Charge transfer with four strictly correlated electrons on 7 sites of a square lattice

A finite lattice model has four electrons, at most one per site. The sites are A (0,0), B (1,0), C (2,0), D (5,0), E (4,1), F (5,1), G (6,1):

  A B C     D
          E F G

The screened pair energy 120 exp(−r/2)/r is rounded to w = 73, 42, 22, 18, 9, 8, 4, 4, 2, 2, 1 at squared distances r² = 1, 2, 4, 5, 9, 10, 16, 17, 25, 26, 37. For 0 ≤ x ≤ 1 the mean occupations are ρ = A x, B 0.4, C 1 − x, D 0.7, E 0.9, F 0.7, G 0.3. A plan is a mixture of configurations (lists of occupied sites) with these means, and V(x) is the least mean repulsion of any plan.

The pair energies are
   B  C D  E  F  G
A 73 22 2  4  2  1
B    73 4  8  4  2
C       9 18  8  4
D         42 73 42
E            73 22
F               73

Lower bounds. For a potential u on the sites, let c be the least of repulsion minus summed u over the 35 configurations. Averaging over a plan gives V(x) ≥ c + Σ u_i ρ_i(x), a line of slope u_A − u_C. Each u below is optimal at the stated x, and a configuration that attains c is in brackets.
1. At x = 0, u = (0, 57, 76, 96, 109, 157, 71) has c = 127 − 342 = −215 (ACEF) and Σuρ = 395.3 − 76x, so V ≥ 180.3 − 76x.
2. At x = 1, u = (35, 42, 0, 74, 80, 136, 53) has c = 158 − 287 = −129 (ABDF) and Σuρ = 251.7 + 35x, so V ≥ 122.7 + 35x.
3. Lines 1 and 2 cross at x ≈ 0.52, where u = (0, 8, 25, 94, 105, 155, 71) has c = 116 − 274 = −158 (ACDF) and Σuρ = 318.3 − 25x, so V ≥ 160.3 − 25x.
4. Lines 1 and 3 cross at x ≈ 0.39, where u = (0, 55, 72, 94, 105, 155, 71) has c = 116 − 321 = −205 (ACDF) and Σuρ = 384.1 − 72x, so V ≥ 179.1 − 72x.
5. Lines 2 and 3 cross at x ≈ 0.63, where u = (29, 37, 0, 69, 80, 113, 29) has c = 164 − 259 = −95 (ABEF) and Σuρ = 222.9 + 29x, so V ≥ 127.9 + 29x.
6. Lines 2 and 5 cross at x ≈ 0.87, where u = (30, 37, 0, 69, 80, 131, 48) has c = 164 − 278 = −114 (ABEF) and Σuρ = 241.2 + 30x, so V ≥ 127.2 + 30x.

Upper bounds. At both ends, and wherever the highest line changes, a plan attains it:
x = 0: 0.3 BCEF + 0.3 CDEF + 0.3 CDEG + 0.1 BCDF costs 0.3·184 + 0.3·223 + 0.3·137 + 0.1·171 = 180.3.
Lines 1 and 4, x = 1.2/4 = 0.3: 0.3 ACEF + 0.3 BDEF + 0.3 CDEG + 0.1 BCDF costs 0.3·127 + 0.3·204 + 0.3·137 + 0.1·171 = 157.5.
Lines 4 and 3, x = 18.8/47 = 0.4: 0.3 ACEF + 0.3 BDEF + 0.2 CDEG + 0.1 ACDF + 0.1 BDEG costs 0.3·127 + 0.3·204 + 0.2·137 + 0.1·116 + 0.1·120 = 150.3.
Lines 3 and 5, x = 32.4/54 = 0.6: 0.3 ACEF + 0.3 BDEG + 0.2 ADEF + 0.1 ACDF + 0.1 BDEF costs 0.3·127 + 0.3·120 + 0.2·196 + 0.1·116 + 0.1·204 = 145.3.
Lines 5 and 6, x = 0.7: 0.3 ADEF + 0.3 BDEG + 0.2 ACEF + 0.1 ABEF + 0.1 ACDF costs 0.3·196 + 0.3·120 + 0.2·127 + 0.1·164 + 0.1·116 = 148.2.
Lines 6 and 2, x = 4.5/5 = 0.9: 0.3 ABEF + 0.3 ADEF + 0.2 ADEG + 0.1 ACDF + 0.1 BDEG costs 0.3·164 + 0.3·196 + 0.2·113 + 0.1·116 + 0.1·120 = 154.2.
x = 1: 0.3 ABEF + 0.3 ADEF + 0.3 ADEG + 0.1 ABDF costs 0.3·164 + 0.3·196 + 0.3·113 + 0.1·158 = 157.7.
Mixing neighbouring plans attains it in between, so V is exact throughout. Its greatest sag below its end-to-end chord is 21.44, and relative to that the largest gap was 30% with 2 lines, 6.7% with 3 or 4 and 0.78% with 5.

At a kink two potentials are optimal, so their difference stops a combination of counts n from fluctuating:
x | slope | in every optimal plan
0.3 | −76 → −72 | n(AG) − n(CE) = −1
0.4 | −72 → −25 | n(BC) = 1
0.6 | −25 → 29 | 54n(AB) − 17n(FG) = 37
0.7 | 29 → 30 | 19n(G) + 18n(F) + n(A) = 19, and also n(AG) = 1
0.9 | 30 → 35 | n(CE) = 1
For any bias b between −25 and 29, V(x) − bx is least at x = 0.6.